Local-energy lower bounds in the M = 0⁺ sector of charges −3, −1, +6 with masses 1, 1, 12 in a plane

Particles 1, 2 and 3 have charges −3, −1, +6 and masses 1, 1, 12, and move in a continuous plane, with 1/r potentials. With ħ = 1,
H = p₁²/2 + p₂²/2 + p₃²/24 − 18/r₁ − 6/r₂ + 3/r₁₂,
where r₁ and r₂ are measured from particle 3 and p₃ = −p₁ − p₂.
The M = 0⁺ sector has angular momentum 0 and even parity under reflection. Its continuum starts at E∞ = −598.15384615…, the 1s energy of the pair (1, 3), whose reduced mass is about 0.9231. Bound the bottom E₁ of its spectrum from below without knowing any higher level, with gaps relative to the binding energy B = E∞ − E₁.

Bounds and the final range are rounded outwards (lower ends down, upper ends up). Gaps come from the printed numbers.

Barta's inequality. Take φ = exp(−S), which needn't be normalizable. Writing ψ = φf gives ⟨H⟩ = ∫ |φ|² Σᵢ|∇ᵢf|²/(2mᵢ) + ⟨Hφ/φ⟩, so E₁ is at least the infimum of the local energy Hφ/φ = V + Σᵢ(ΔᵢS − |∇ᵢS|²)/(2mᵢ). The poles of the potential V cancel if S's slope in each distance is exactly that pair's reduced mass times its attraction, divided by ½ (in a plane), here (12/13) × 18/0.5, (12/13) × 6/0.5 and −0.5 × 3/0.5. That gives S₀ ≈ 33.2308r₁ + 11.0769r₂ − 3r₁₂ and, with θᵢ the angle at particle i,
Hφ/φ ≈ −673.6 + 99.7 cos θ₁ + 33.2 cos θ₂ − 30.7 cos θ₃.
This is least on a straight line, since a stationary triangle would need all three cosines' coefficients to share a strict sign. With particle 1, 2 or 3 in the middle it is −770.8, −637.8 or −510.0, so E₁ ≥ −771. Dropping the repulsion and p₃² gives −720, which is better. From above, 140 Hylleraas terms give E₁ ≤ −617.82, which sets the scale B ≈ 19.67.

Cubic corrections. Take S = S₀ + P/(ℓ² + r₁² + r₂²) with ℓ = 0.04, where the cubic P leaves those slopes unchanged wherever two particles meet. Hφ/φ is concave in P, so the best P solves a convex problem. Its terms were dropped one at a time, always the one least missed on a sample of triangles. The table admits them in the reverse order, and gives the best bound so far:
term added | E₁ ≥ | gap/B
r₂(r₁² − r₁₂²) | −771 | 7.8
r₁₂² | −725 | 5.4
r₁³ | −682.6 | 3.3
[r₁r₂(r₁ + r₂ − r₁₂) + r₁₂(r₁² + r₂²)/2] | −677.9 | 3.1
r₁(r₂² − r₁₂²) | −674.1 | 2.9
r₁₂³ | −670.7 | 2.7
r₂³ | −663.5 | 2.3
r₁² | −656.8 | 2.0
r₂² | −654.9 | 1.9
r₁₂(r₁² − r₂²) | −653.9 | 1.8
With all the terms, ℓ = 0.02 gives −657.1, ℓ = 0.09 gives −658.3 and ℓ = 0.2 gives −673.1.

Certificates. Clearing denominators turns Hφ/φ − E into a polynomial of degree 11, and its Bernstein coefficients are checked to be nonnegative on boxes of size and shape that cover all triangles, however large. With P's coefficients rounded, which can cost a little,
P = 0.035r₁₂² − 2.4r₂(r₁² − r₁₂²) proves E₁ ≥ −729;
P = 0.057r₁₂² − 1.9r₁³ − 1.4r₂(r₁² − r₁₂²) proves E₁ ≥ −684.4;
P = 0.076r₁² + 0.0262r₁₂² − 3.97r₁³ − 1.25r₂³ − 1.12r₁₂³ − 2.08r₁(r₂² − r₁₂²) − 2.79r₂(r₁² − r₁₂²) + 2.79[r₁r₂(r₁ + r₂ − r₁₂) + r₁₂(r₁² + r₂²)/2] proves E₁ ≥ −657.2. On a few triangles, the local energy of S₀ compares as follows with that for the last P, whose three parts use the unrounded slopes:
r₁, r₂, r₁₂ | Hφ/φ for S₀ | S's three slopes | V | terms linear in S | quadratic term | Hφ/φ
0.01, 0.02, 0.02 | −627 | 33.5, 11.0, −1.62 | −1950 | 2059 | −655 | −546
0.01, 0.05, 0.06 | −510 | 33.4, 10.6, −0.0200 | −1870 | 1919 | −636 | −587
0.02, 0.01, 0.01 | −638 | 32.6, 11.0, −2.18 | −1200 | 1260 | −629 | −569
0.02, 0.03, 0.04 | −568 | 32.9, 11.0, −0.626 | −1025 | 1040 | −624 | −609
0.03, 0.04, 0.05 | −587 | 31.9, 10.7, −0.132 | −690.0 | 671.2 | −610.7 | −629.5
0.04, 0.05, 0.01 | −771 | 31.7, 10.6, −2.16 | −270 | 360 | −685 | −595
0.05, 0.02, 0.04 | −612 | 30.0, 11.4, −0.609 | −585 | 610 | −561 | −536
0.06, 0.08, 0.1 | −587 | 30.5, 10.4, 0.603 | −345.0 | 312.3 | −578.7 | −611.4

What holds the cubic bound down at ℓ = 0.04. The dual optimum (uncertified) is a distribution over the triangles where Hφ/φ is least. Each row merges nearby triangles and shows the heaviest:
weight | r₁, r₂, r₁₂
49% | 0.0278, 0.0685, 0.0873
18% | infinitely large, as ≈ 0 : 1.00 : 1.00 (flat)
13% | infinitely large, as 1.00 : 1.00 : ≈ 0 (flat)
12% | 0.0185, 0.0185, ≈ 0 (flat)
6% | ≈ 0, 0.0620, 0.0620 (flat)
2% | 0.0411, ≈ 0, 0.0411 (flat)
< 1% | all others

Higher degrees. Take S = S₀ + P/(ℓ² + r₁² + r₂²)ⁿ, with P of degree 2n + 1 and ℓ from a coarse scan:
n | coefficients | ℓ | E₁ ≥ | gap/B | seconds
1 | 10 | 0.04 | −653.9 | 1.8 | 2
2 | 40 | 0.06 | −623.05 | 0.27 | 10
3 | 98 | 0.04 | −619.07 | 0.064 | 40
So −619.07 ≤ E₁ ≤ −617.82. The binding energy lies between 19.66 and 20.92.